Sums of squares for the gap of a qutrit chain with a matrix-product ground state

On an infinite chain with the states |0⟩, |1⟩, |2⟩, Ω has amplitudes ⋯A(s₁)A(s₂)⋯, where
A(0) = [[1,0], [−2,0]]
A(1) = [[2,1], [2,1]]
A(2) = [[2,−3], [−1,−3]]
In H = Σhᵢ, each h projects 2 adjacent sites on the kernel of their density matrix in Ω. Bound the bulk gap Δ.

All bounds are rounded outwards (lower ones down, upper ones up). The percentage width comes from the printed bounds.

The entries of A(s₁)A(s₂) give the 2-site states that occur in Ω:
(1,1): |00⟩ + 2|01⟩ + 2|02⟩ + 6|11⟩ + 3|12⟩ + 8|20⟩ − 2|21⟩ + 7|22⟩
(1,2): |01⟩ − 3|02⟩ + 3|11⟩ − 9|12⟩ − |21⟩ + 3|22⟩
(2,1): −2|00⟩ − 4|01⟩ − 4|02⟩ + 6|11⟩ + 3|12⟩ + 5|20⟩ − 8|21⟩ + |22⟩
(2,2): −2|01⟩ + 6|02⟩ + 3|11⟩ − 9|12⟩ − 4|21⟩ + 12|22⟩
They span 4 of 9 dimensions. Products of length 2 span all 2×2 matrices and 3 sites have exactly 4 zero-energy states. So on any longer stretch those differ only by their end indices, and Ω is the infinite chain's only one. The range of h, split into the parts P that it does not mix, is the orthogonal complement, spanned by these vectors:
P₁: |10⟩
P₂: |00⟩ + |02⟩ + 2|11⟩ − |20⟩ − |22⟩; 2|00⟩ − |02⟩ + |11⟩ + |12⟩ − 2|20⟩ + |22⟩; 3|01⟩ − 2|11⟩ − 3|21⟩; 6|00⟩ − 3|01⟩ − |11⟩ − |12⟩ + 2|20⟩ − |22⟩

The transfer map E(X) = ΣA(s)XA(s)ᵀ is [[9,−4,−4,10], [0,−4,5,10], [0,5,−4,10], [9,5,5,10]] on X₁₁,X₁₂,X₂₁,X₂₂. From (x + 9)²(x − 9)(x − 20) = 0 its top eigenvalue is λ = 20, with left eigenvector L = [[9,1], [1,11]] and right R = [[10,10], [10,19]]. The next in modulus is 9, so the correlation length is 1.25.

One site has density matrix [[245,−210,385], [−210,1089,−1167], [385,−1167,1856]]/3190. A single mode Σₓe^(ikx)(Oₓ − ⟨O⟩)Ω is orthogonal to Ω, so Δ is at most its energy f/S, where f and S are the Fourier sums over all x of ⟨O₀†HOₓ⟩ and of the connected Cₓ = ⟨O₀†Oₓ⟩. Cₓ and S come from unrounded values:
O | ⟨O⟩ | C₀, C₁, C₂ | f | k | S | Δ ≤
|0⟩⟨0| | 49/638 | 0.0709, −0.00206, 0.00658 | 0.0732 + 0.00975 cos k | π | 0.0926 | 0.686
|0⟩⟨1| | −21/319 | 0.337, −0.00433, −0.000878 | 0.3956 + 0.08594 cos k | π | 0.3457 | 0.896
|0⟩⟨2| | 7/58 | 0.567, −0.0107, 0.00483 | 0.665 + 0.154 cos k | π | 0.606 | 0.844
|1⟩⟨0| | −21/319 | 0.0725, −0.00433, −0.000878 | 0.06946 − 0.005895 cos k | π | 0.08114 | 0.929
|1⟩⟨1| | 99/290 | 0.225, 0.0371, −0.0167 | 0.20068 + 0.14275 cos k | 2π/3 | 0.21991 | 0.588
|1⟩⟨2| | −0.366 | 0.448, −0.0152, 0.0351 | 0.3641 + 0.07585 cos k | π | 0.5742 | 0.503
|2⟩⟨0| | 7/58 | 0.0622, −0.0107, 0.00483 | 0.0643 + 0.00385 cos k | π | 49/484 | 0.598
|2⟩⟨1| | −0.366 | 0.208, −0.0152, 0.0351 | 0.130 + 0.00884 cos k | π | 0.334 | 0.363
|2⟩⟨2| | 32/55 | 736/3025, 0.0206, −0.00362 | 0.2228 + 0.1122 cos k | π | 0.1826 | 0.606
Optimizing a plane wave of one tensor B that replaces the A's on 1, 2, 3, 4, 5 sites (8, 24, 72, 216, 648 parameters, 2 s) gives Δ ≤ 0.151, 0.133, 0.131, 0.130, 0.130 at k = π.

Lower bounds. Let εₘ be the least nonzero level of m consecutive terms with open ends. Terms more than 1 apart commute, so their products are ≥ 0, and ‖h‖ ≤ 1. Squaring the block and adding its translates, as Knabe did, then gives Δ ≥ (mεₘ − 1)/(m − 1), which no length below makes positive. More flexibly, a semidefinite program makes Σᵢⱼhᵢhⱼ/(m − |i − j|) − γΣhᵢ/m + Y⊗1 − 1⊗Y ≥ 0 on the block, where Y acts on the excited states of m − 1 terms, within each class of strings that they connect. Over all translates Y cancels and only distant products are missing, so H² ≥ γH and Δ ≥ γ.
m | largest matrix | εₘ ≥ | unknowns in Y | γ | seconds
2 | 27 | 0.1306 | 11 | fails (≈ −0.30) | 0.02
3 | 81 | 0.1309 | 276 | 0.0669 | 0.1
4 | 243 | 0.1129 | 3003 | 0.106 | 11

What mattered at m = 3. Each version of that inequality is limited by a worst block state (uncertified), whose products at distance 0, 1, … add up to about the best γ, in units of its energy. With Y = 0 it has 50, 50, <1% of its energy on successive terms, whereas Y forces equal shares.
version | % of its energy in the leading parts of h | products by distance | γ
Y = 0 | P₂: 91, P₁: 9 | 1.000, −1.304, 0.002 | none
no products beyond distance 1 | P₂: 85, P₁: 15 | 1.000, −1.212 | none
full | P₂: 84, P₁: 16 | 1.0000, −0.9943, 0.0612 | 0.0669
The best trial state puts 10, 90% of its energy in P₁, P₂.

So 0.106 ≤ Δ ≤ 0.130, a width of 18% of the upper bound. A ring of 9 sites has gap 0.144 (uncertified), but these bounds are for the infinite chain.